LiHe⁴⁺ at a bond length of 0.3 in a magnetic field of 8, m = −1: finding a lower bound with a short, complete proof

An electron moves around two fixed nuclei on the z axis: A, of charge 3, at z = −0.15, and B, of charge 2, at z = 0.15. Its distances are a from A, b from B and ρ from the axis. A magnetic field of strength 8 is parallel to z. In the symmetric gauge, and with spin left out, it adds 8²/8 times the squared distance from the axis, and 8/2 times the angular momentum about it. E is the lowest level with angular momentum −1 about the z axis. In atomic units, without the constant Coulomb energy between A and B,
  H = −∇²/2 + V, with V = −3/a − 2/b − 4 + 8ρ².
A large variational calculation gives a computed E, which guides the searches but is not used in the proofs. The task is to prove a lower bound without a basis set, and to find an upper bound.

Use the prolate spheroidal coordinates λ = 10(a + b)/3 and μ = 10(a − b)/3, and let p = λ² − μ², so that λ ≥ 1, −1 ≤ μ ≤ 1 and V = 9(1 − μ²)(λ² − 1)/50 − 4 − 100λ/(3p) + 20μ/(3p). The lowest state is unique and has no nodes beyond those that its symmetry forces, so it is χ times a function of λ and μ, where χ = x − iy. As ∇²χ = 0, ∇²(χf) = χΔf, where Δf = ∇²f + 2∇χ·∇f/χ. Then
  |∇λ|² = 400(λ² − 1)/(9p), |∇μ|² = 400(1 − μ²)/(9p), ∇λ·∇μ = 0, Δλ = 1600λ/(9p), Δμ = −1600μ/(9p).

The local energy of φ = χ exp(−S) is
  W = Hφ/φ = V + ΔS/2 − |∇S|²/2.
For any state ψ of this form, integration by parts gives ⟨ψ|H − W|ψ⟩ = ∫|∇ψ − ψ∇φ/φ|²/2 ≥ 0, so E ≥ inf W (Barta's inequality). Here S must be finite inside the region. It may have cusps, but no kink across a surface, which would add a delta function to W. To be checked by hand, the proof must be short, so allow at most 25 terms in the numerator of W minus a constant, as one fraction in λ and μ. Limits are for ε → 0⁺. Proved bounds are rounded outwards, the window comes from the printed bounds, and its percentage is rounded up.

A beam search adds simple terms to S one at a time, within that limit, with constants sized from the variational calculation. At each step it keeps up to three forms of S, judged by their gap to the computed E and the length of the numerator, and in all it tries about 110. The steps below retrace the start of the winning form, and show in hindsight that all but the last fall short of the final bound. Each new term is compared with others that are picked afterwards, from those that do clearly worse, or from the best few of those that are too long for the search.

Start with S = αλ + βμ, for which
  W = −200α²(λ² − 1)/(9p) − 200β²(1 − μ²)/(9p) + 9(1 − μ²)(λ² − 1)/50 − 4 + 100(8α − 3)λ/(9p) + 20(3 − 40β)μ/(9p).
A search over simple configurations finds a few that bound inf W from above.
  At λ = 6, μ = −1 (on the axis, 0.75 from A), W is W₁ = −200α²/9 + 320α/21 + 160β/63 − 208/21.
  At λ = 6, μ = 1 (on the axis, 0.75 from B), W is W₂ = −200α²/9 + 320α/21 − 160β/63 − 200/21.
So inf W ≤ W₁/2 + W₂/2 = −200α²/9 + 320α/21 − 68/7 = −348/49 − 8(35α − 12)²/441. Whatever the coefficients, that is at most −7.1.

Some candidates for a term γf, with all the coefficients optimized (computed):
  f | terms in the numerator | best γ | inf W
  ln(3 + μ) | 21 | 0.51 | −7.0
  λ²(1 − μ²) | 15 | 0.021 | −3.8
  μ/λ² | 18 | no gain (meaning under about 1% of what is left to gain)
  1/(3 + μ) | 30 | −0.69 | −7.0
  μ⁵ | 14 | no gain
Another candidate within the limit, (1 − μ²)(λ² − 1), does better at this step. But the winning form has f = λ²(1 − μ²), for which Δf = −800(1 − 4λ² − μ²)/(9p), so that S = αλ + βμ + γλ²(1 − μ²).
The winning form has two more terms, λμ² and μ², which raise inf W to about −3.39 (computed). But no short proof is found beyond this step, so stop here.
This step's optimum has α ≈ 0.401, β ≈ 0.0848 and γ ≈ 0.0211. To leave room to round the coefficients, aim for E ≥ −3.9. The best bound proved along the way is E ≥ −3.45, with S = 69λ/200 + 2μ/25 + 3λ²(1 − μ²)/100 + 3λμ²/50 − 3μ²/50, but its proof is not short enough to check by hand.

Round the coefficients to fractions one at a time, optimizing the rest again. Repeat with larger denominators, and keep the shortest proof found. With S = 3λ/8 + 2μ/25 + λ²(1 − μ²)/40,
  ∂S/∂λ = 3/8 + λ(1 − μ²)/20
  ∂S/∂μ = 2/25 − λ²μ/20
  ΔS = −4(5 − 150λ + 32μ − 20λ² − 5μ²)/(9p)
Multiply W + 3.9 by D = 1800(λ² − μ²), which is positive, one part at a time:
  D(V + 3.9) = −60000λ + 12000μ − 504λ² + 504μ² + 324λ⁴ − 324μ⁴ − 324λ⁴μ² + 324λ²μ⁴
  DΔS/2 = −2000 + 60000λ − 12800μ + 8000λ² + 2000μ²
  D|∇S|²/2 = 25(15 + 2λ − 2λμ²)²(λ² − 1) + 4(1 − μ²)(8 − 5λ²μ)²
    = −5369 − 1500λ + 5525λ² − 256μ² + 1500λ³ − 320λ²μ + 1500λμ² + 100λ⁴ + 200λ²μ² − 1500λ³μ² + 320λ²μ³ − 100λ⁴μ² − 100λ²μ⁴
  N = D(W + 3.9) = 3369 + 1500λ − 800μ + 1971λ² + 2760μ² − 1500λ³ + 320λ²μ − 1500λμ² + 224λ⁴ − 200λ²μ² − 324μ⁴ + 1500λ³μ² − 320λ²μ³ − 224λ⁴μ² + 424λ²μ⁴
W is lowest near λ = 3.9, μ = −0.06, so try simple squares, including some that are small there, along with factors that can't be negative in any configuration, and choose among them by linear programming:
  N = 10λ²(1 − μ²)(15 − 4λ)² + 15(1 − μ²)(14 − λ²)² + λ(1 − μ²)(4 − λ)²(92 + 49λ) + 2λ²(1 + 13μ)²(1 − μ) + 4(1 − μ²)(7λ + 81μ²) + 4(1 − μ)²(100 + 9λ²μ²) + 90λ²(1 + μ)³ + 29 + λ² + 4976μ² + 1086λ²μ² + 388λ²μ⁴
In the final forms, every term is a product of squares and of factors that are nonnegative in the allowed ranges, so W ≥ −3.9 everywhere, and E ≥ −3.9.

For an upper bound, try ψ = χP exp(−S), with S = αλ and P a polynomial. With the parameters optimized (computed), a constant polynomial gives −2.740. Add up to three more terms, one at a time, for as long as each closes at least 5% of the gap to the computed E and leaves the working short.
For the first of them, 11 candidates are tried. The best, and a few of those that do clearly worse, would give:
  λ²: −3.001
  μ: −2.751
  λμ: −2.748
  λ: −2.968
  μ⁴: −2.766
Keep λ².
The other 10 are tried for the next term, and are listed in the same way:
  μ⁴: −3.004
  λ³: −3.010
  (1 − μ²)(λ² − 1): −3.058
  λ²μ²: −3.052
  μ: −3.006
Keep (1 − μ²)(λ² − 1).
The other nine are tried for the next term, and are listed in the same way:
  λμ²: −3.076
  λ: −3.115
  μ³: −3.061
  μ: −3.064
Keep λ.

Take S = 2λ/3 and P = 63 − λ² − 6(1 − μ²)(λ² − 1) + 72λ. By the variational principle E ≤ ⟨WP² + |∇P|²/2⟩/⟨P²⟩, where ⟨X⟩ is the mean of X with weight |χ|² exp(−2S). Here
  W = V + ΔS/2 − |∇S|²/2 = 800/(81p) − 209/50 + 700λ/(27p) + 20μ/(3p) − 800λ²/(81p) + 9λ²/50 + 9μ²/50 − 9λ²μ²/50
  P² = 4761 + 9936λ + 4218λ² − 828μ² − 1008λ³ − 864λμ² + 49λ⁴ + 912λ²μ² + 36μ⁴ + 864λ³μ² − 84λ⁴μ² − 72λ²μ⁴ + 36λ⁴μ⁴
  |∇P|²/2 = −800(1296 − 504λ − 1247λ² − 36μ² + 504λ³ + 432λμ² − 49λ⁴ − 12λ²μ² + 36μ⁴ − 432λ³μ² + 48λ⁴μ² − 36λ²μ⁴)/(9p)
The volume element times |χ|² is proportional to (1 − μ²)(λ² − 1)(λ² − μ²), with μ from −1 to 1 and λ from 1 to ∞. Every integrand is then a polynomial times exp(−kλ), and the integrals Aₙ of λⁿ exp(−kλ) obey Aₙ = A₀ + nAₙ₋₁/k.
With the exact means, ⟨P²⟩ ≈ 63328 and ⟨WP² + |∇P|²/2⟩ ≈ −197160, which proves E ≤ −3.113.

Together, −3.9 ≤ E ≤ −3.113, a window of 0.787. The continuum for this symmetry starts at 4, so the state is bound, and the window is at most 12% of its binding energy.